Entropy of ternary arrays with restricted plaquette sums

Each site of the infinite square lattice holds 0, 1 or 2, and every 2×2 block must sum to 4 or 6. All such arrays have weight 1. Bound κ = lim Z^(1/N), where Z sums these weights on a rectangle of N sites with free boundaries. The entropy per site is ln κ.

Bounds are rounded outwards (lower ones down, upper ones up), and the gaps between them come from the printed numbers.

Let λₙ and μₙ be the growth factors of Z per row on an open strip and on a cylinder, with rows of n sites. Building Z column by column instead uses a matrix S that is symmetric, because the weights are mirror symmetric. Rayleigh's principle for S, with half of a strip as trial vector, gives κ^(n−m) ≥ λₙ/λₘ for odd m < n, and tr Sⁿ gives κⁿ ≤ μₙ for even n (Calkin–Wilf).

Each growth factor is the top eigenvalue of a transfer matrix T. Rows equivalent under spatial symmetry form one class, as do those joined by a slash, which continue alike. Entry (i, j) sums the weights of all rows of class j that can follow one of class i. Rows that are forbidden, or that nothing can follow, are left out.

Strip of 1, on 0, 1, 2: T = [1 1 1; 1 1 1; 1 1 1], so λ₁ = 3.
Strip of 2, on 00, 01, 02/11, 12, 22: T = [0 0 0 0 1; 0 0 0 2 0; 0 0 3 0 1; 0 2 0 2 0; 1 0 3 0 0] has the characteristic factor x³ − 3x² − 4x + 3, so λ₂ ≈ 3.8385. Closing it changes nothing, so μ₂ = λ₂.
Strip of 3, on 000, 001, 002, 010/101, 011/102, 012, 020/111/202, 021/112, 022, 121/212, 122, 222: T = [0 0 0 0 0 0 0 0 0 0 0 1; 0 0 0 0 0 0 0 0 0 0 1 0; 0 0 0 0 0 0 0 0 1 0 0 1; 0 0 0 0 0 0 0 0 0 2 0 0; 0 0 0 0 0 0 0 2 0 0 1 0; 0 0 0 0 0 1 0 0 0 2 0 0; 0 0 0 0 0 0 3 0 2 0 0 1; 0 0 0 0 2 0 0 2 0 0 1 0; 0 0 1 0 0 0 3 0 1 0 0 0; 0 0 0 2 0 2 0 0 0 2 0 0; 0 1 0 0 2 0 0 2 0 0 0 0; 1 0 2 0 0 0 3 0 0 0 0 0] has the characteristic factor x⁵ − 4x⁴ − 10x³ + 18x² + x − 3, so λ₃ ≈ 5.2489.
Cylinder of 3, on 000, 001, 002, 011, 012, 022, 111, 112, 122, 222: T = [0 0 0 0 0 0 0 0 0 1; 0 0 0 0 0 0 0 0 1 0; 0 0 0 0 0 1 0 0 0 1; 0 0 0 0 0 0 0 1 1 0; 0 0 0 0 1 0 0 1 1 0; 0 0 1 0 0 2 1 0 0 0; 0 0 0 0 0 3 1 0 0 1; 0 0 0 1 2 0 0 1 1 0; 0 1 0 1 2 0 0 1 0 0; 1 0 3 0 0 0 1 0 0 0] has the characteristic factor x⁵ − 3x⁴ − 7x³ + 15x² − 1, so μ₃ ≈ 3.8086.
Cylinder of 4, on 0000, 0001, 0002, 0011, 0012, 0022, 0101, 0102/0111, 0112, 0121, 0122, 0202/1111, 0212/1112, 0222, 1122, 1212, 1222, 2222: T = [0 0 0 0 0 0 0 0 0 0 0 0 0 0 0 0 0 1; 0 0 0 0 0 0 0 0 0 0 0 0 0 0 0 0 1 0; 0 0 0 0 0 0 0 0 0 0 0 0 0 1 0 0 0 1; 0 0 0 0 0 0 0 0 0 0 0 0 0 0 1 0 0 0; 0 0 0 0 0 0 0 0 0 0 1 0 0 0 0 0 1 0; 0 0 0 0 0 1 0 0 0 0 0 0 0 2 0 0 0 0; 0 0 0 0 0 0 0 0 0 0 0 0 0 0 0 2 0 0; 0 0 0 0 0 0 0 0 0 0 0 0 2 0 0 0 1 0; 0 0 0 0 0 0 0 0 2 0 0 0 0 0 2 0 0 0; 0 0 0 0 0 0 0 0 0 1 0 0 0 0 0 2 0 0; 0 0 0 0 1 0 0 0 0 0 1 0 2 0 0 0 0 0; 0 0 0 0 0 0 0 0 0 0 0 3 0 4 0 0 0 1; 0 0 0 0 0 0 0 2 0 0 2 0 2 0 0 0 1 0; 0 0 1 0 0 2 0 0 0 0 0 3 0 1 0 0 0 0; 0 0 0 1 0 0 0 0 4 0 0 0 0 0 1 0 0 0; 0 0 0 0 0 0 2 0 0 4 0 0 0 0 0 2 0 0; 0 1 0 0 2 0 0 2 0 0 0 0 2 0 0 0 0 0; 1 0 4 0 0 0 0 0 0 0 0 3 0 0 0 0 0 0] has the characteristic factor x⁶ − 5x⁵ − 18x⁴ + 56x³ + 31x² − 88x + 3, so μ₄ ≈ 6.3790.

Each eigenvalue lies between a Rayleigh quotient and the largest ratio (Tv)ᵢ/vᵢ of a positive vector (Collatz–Wielandt), and what follows uses those enclosures unrounded, or the exact values. The table takes the best m, and gives the least gap so far in ln κ over the entropy, Δ ≈ 0.39 per site.
n | m | κ ≥ | κ ≤ | gap/Δ | time
2 | 1 | 1.2794 | 1.9593 | 109% | <0.01 s
3 | 1 | 1.3227 | – | 101% | <0.01 s
4 | 3 | 1.3735 | 1.5893 | 37% | <0.01 s
5 | 3 | 1.3936 | – | 34% | <0.01 s
6 | 5 | 1.4219 | 1.5139 | 16% | 0.01 s
7 | 5 | 1.4327 | – | 14% | 0.01 s
8 | 7 | 1.4490 | 1.4908 | 7.3% | 0.1 s
9 | 7 | 1.4546 | – | 6.3% | 0.1 s
10 | 9 | 1.4633 | 1.4827 | 3.4% | 1 s
11 | 9 | 1.4661 | – | 2.9% | 1 s
12 | 11 | 1.4706 | 1.4796 | 1.6% | 19 s

The trial vector may also weight the states 0, 1, 2 along each side of the strip: (2, 0, 3) lifts √(λ₃/λ₁) from 1.3227 to 1.4545, and (1, 0, 1) lifts √(λ₅/λ₃) from 1.3936 to 1.4729.

Altogether 1.4729 ≤ κ ≤ 1.4796, so 0.3872 ≤ ln κ ≤ 0.3918. With activities exp(∓0.2) for state 2, μ₁₂ gives κ ≤ 1.3119 and κ ≤ 1.6738. By convexity, with κ ≥ 1.4729, its share ρ of the sites obeys 0.578 ≤ ρ ≤ 0.640.